Weighted clusters for a Kitaev–Heisenberg-type model on a three-coordinated trigonal net, K = (1, 1), J = −0.3

Spins 1/2 with Pauli matrices σ = (X, Y, Z) sit on an infinite three-coordinated trigonal net. Its 3D cell has twelve sites (A1 to A12), and A12(0,0,−1) is A12 shifted by (0,0,−1) cells. Each cell's 18 bonds form two symmetry classes:
class 1, K₁ = 1: x-bonds A1–A6, A2–A5, A3–A9, A4–A8, A7–A12(0,0,−1), A10–A11 (making dimers)
class 2, K₂ = 1: y-bonds A1–A2, A3–A4, A5–A9(0,0,−1), A6–A7, A8–A10, A11–A12; z-bonds A1–A12(0,−1,−1), A2–A3, A4–A11(−1,0,0), A5–A6(−1,0,0), A7–A10, A8–A9(0,1,0) (making chains)
H = Σ K σᵞᵢσᵞⱼ + J Σ σᵢ·σⱼ counts each bond once, with J = −0.3. Here γ is the bond's own axis. Bound the ground-state energy per site, e.

Bounds are rounded outwards (lower ones down, upper ones up). Unless stated otherwise, gaps and percentages come from the printed numbers.

Let k₁, k₂ be the means of ⟨σᵞσᵞ⟩ over each class and c₁, c₂ those of ⟨σ·σ⟩ over each class. Then e = 0.5 k₁ + k₂ − 0.15 c₁ − 0.3 c₂. A symmetry that permutes the bonds' axes permutes X, Y and Z with them, by a rotation that includes time reversal if the permutation is odd. One bond is diagonal in Bell states, with levels −0.1, −1.3, 0.7, 0.7. Term by term, e ≥ −(3/2) × 1.3 = −1.9500.

Any state bounds e from above. These repeat a unit along the given cell vectors, perhaps with commuting or disjoint gates on top, so that interval arithmetic can evaluate them on the infinite lattice.
optimized unit | repeated by | e ≤
twelve unentangled spins | (1,0,0) (0,1,0) (0,0,1) | −0.65 + 10⁻⁶
twelve spins with 18 commuting gates exp(−iθSᶻSᶻ), one a bond, in local axes | (1,0,0) (0,1,0) (0,0,1) | −0.9021
two 12-site clusters | (1,0,0) (1,−1,−2) (0,1,0) | −0.8569
two 12-site clusters joined by four 4-site and two 3-site gates | (1,0,0) (1,−1,−2) (0,1,0) | −0.9303

For Anderson's cluster bound, spread one cell's total couplings, 6 for k₁, 12 for k₂, −1.8 for c₁ and −3.6 for c₂, over the matching terms in a cluster, to make an operator W. Averaged over its symmetry copies, ⟨W⟩ = 12e in the ground state, so e ≥ λ/12 for its lowest eigenvalue λ. The weights can be tuned, and other terms added with weights that cancel over equivalent places, since neither changes that average. These are five of 33 clusters tried with tuned weights, each the best trade-off of bound and simplicity in its size range, except IV, picked as a weaker contrast:
I, a class-1 bond with its four neighbours: A1, A6, A2, A7, A5(1,0,0), A12(0,−1,−1)
II, A1 with its three neighbours and four further sites: A1, A6, A2, A12(0,−1,−1), A3, A11(0,−1,−1), A5, A7(0,−1,0)
III, A1 with its three neighbours and six further sites: A1, A6, A2, A12(0,−1,−1), A3, A11(0,−1,−1), A5, A7(0,−1,0), A7, A5(1,0,0)
IV, a class-1 bond with its four neighbours and four further sites: A1, A6, A2, A7, A5(1,0,0), A12(0,−1,−1), A3, A10, A9(1,0,−1), A11(0,−1,−1)
V, A1 with its three neighbours and eight further sites: A1, A6, A2, A12(0,−1,−1), A3, A11(0,−1,−1), A5, A7(0,−1,0), A7, A5(1,0,0), A4, A4(1,−1,−1)

The table has certified lower bounds on e, with the number of free weights in brackets. The gap is from a row's best bound to the best trial state's energy, relative to that energy's magnitude, 0.9303.
cluster | sites | bonds by class | equal weights | tuned weights | added pair terms | added four-site terms | gap | seconds
I | 6 | 1+4 | −1.0879 | none free | none free | none free | 17% | <0.1
II | 8 | 3+4 | −1.0903 | −1.0448 (4) | −1.0331 (20) | not run | 11% | 0.4
III | 10 | 3+6 | −1.0557 | −1.0135 (6) | −0.9924 (30) | not run | 6.7% | 1
IV | 10 | 1+8 | −1.3403 | −1.0578 (2) | −1.0305 (10) | not run | 11% | 0.7
V | 12 | 3+8 | −1.1609 | −1.0125 (8) | −0.9914 (55) | not run | 6.6% | 9
On V, tuned weights close 64% of the gap from −1.1609 and added pair terms 9.2%.

Number the sites of III from 1 to 10. Each row's terms share its weight evenly.
for | terms | equal weight | mean in a ground state of that W | tuned weight
k₁ | 1–2 | 2 | −0.422 | 3.53
k₁ | 3–7, 4–8 | 4 | −0.619 | 2.47
k₂ | 1–3, 1–4 | 4 | −0.422 | 7.06
k₂ | 2–9, 2–10 | 4 | −0.619 | 2.47
k₂ | 3–5, 4–6 | 4 | −0.619 | 2.47
c₁ | 1–2 | −0.6 | 0.375 | −1.04
c₁ | 3–7, 4–8 | −1.2 | 0.564 | −0.76
c₂ | 1–3, 1–4 | −1.2 | 0.375 | −2.07
c₂ | 2–9, 2–10 | −1.2 | 0.564 | −0.77
c₂ | 3–5, 4–6 | −1.2 | 0.564 | −0.76
Equal weights let k₂ be −0.619 on 3–5 but −0.422 on the equivalent 1–3. Tuning gives these two terms the weights 1.2 and 3.5, and both means become −0.534 in a mixture of the tuned W's lowest states. With these rounded weights, interval Cholesky factorization proves W ≥ −12.1627, so e ≥ −1.0136. The table's −1.0135 comes from a separate certificate, with the weights tuned to seven decimals.

That optimum still tells apart operators that the lattice makes equivalent. Added terms equalize the sets (a), (b) and (c) in turn, each the best of up to four tried, using six of the 24 further free weights.
set | added terms | mean just before its turn | weight
(a) | Y₁Y₅, Z₁Z₆ | −0.258 | 0.6
(a) | Y₁Y₆, Z₁Z₅ | −0.266 | 0.51
(a) | Y₃Y₄, Z₃Z₄ | −0.272 | −0.25
(a) | Y₉Y₁₀, Z₉Z₁₀ | −0.375 | −0.86
(b) | X₁X₅, X₁X₆ | 0.226 | −0.51
(b) | X₃X₄ | 0.237 | 0.15
(b) | X₉X₁₀ | 0.402 | 0.36
(c) | Y₃Y₁₀, Z₄Z₉ | −0.206 | 0.27
(c) | Y₄Y₉, Z₃Z₁₀ | −0.321 | −0.27
The ten earlier weights are now 3.9, 2.1, 6.58, 3.36, 2.06, −1.2, −0.6, −2.11, −1.04, −0.45. With this rounding, W ≥ −12.0827, so e ≥ −1.0069, a gain of 0.0067. With unrounded weights, the three steps bring 21%, 58% and 21% of the gain. The table's −0.9924 comes from a separate certificate, with all 30 free weights tuned to seven decimals.

The best lower bound is the table's entry for V with added pair terms, whose certificate isn't printed. So −0.9914 ≤ e ≤ −0.9303, which is 0.2803 to 0.3414 below the unentangled state's −0.65. Diagonalizing 12 sites with periods (1,0,0) (0,1,0) (0,0,1) gives an uncertified −0.9345.
uncertified mean | optimum of cluster V | best trial state | difference × coefficient in e
k₁ | −0.5215 | −0.6660 | −0.0723
k₂ | −0.5160 | −0.3934 | 0.1226
c₁ | 0.4648 | −0.0327 | 0.0746
c₂ | 0.4829 | 0.6964 | −0.0641
The last column adds up to 0.0608, which differs from cluster V's gap of 0.0611 owing to rounding.

Retuning cluster III, without added terms, at other values of J gives these bounds, beside its uncertified means:
J | e ≥ | k₁ | k₂ | c₁ | c₂
−0.9 | −1.4947 | −0.47 | −0.47 | 0.59 | 0.59
−0.7 | −1.3228 | −0.49 | −0.49 | 0.56 | 0.56
−0.5 | −1.1620 | −0.52 | −0.52 | 0.52 | 0.52
−0.1 | −0.8800 | −0.55 | −0.55 | 0.42 | 0.42
0.1 | −1.0436 | −0.55 | −0.55 | −1.50 | −1.50
0.5 | −1.9571 | −0.54 | −0.54 | −1.53 | −1.53
Used as a trial state at another J, the original ground state has energy e + (0.5 c₁ + c₂)(J + 0.3), which can't be below that row's bound. Since e ≤ −0.9303, J = −0.1 gives 0.5 c₁ + c₂ ≥ (−0.8800 + 0.9303)/0.2 ≥ 0.251 and J = −0.9 gives 0.5 c₁ + c₂ ≤ (−1.4947 + 0.9303)/(−0.6) ≤ 0.941.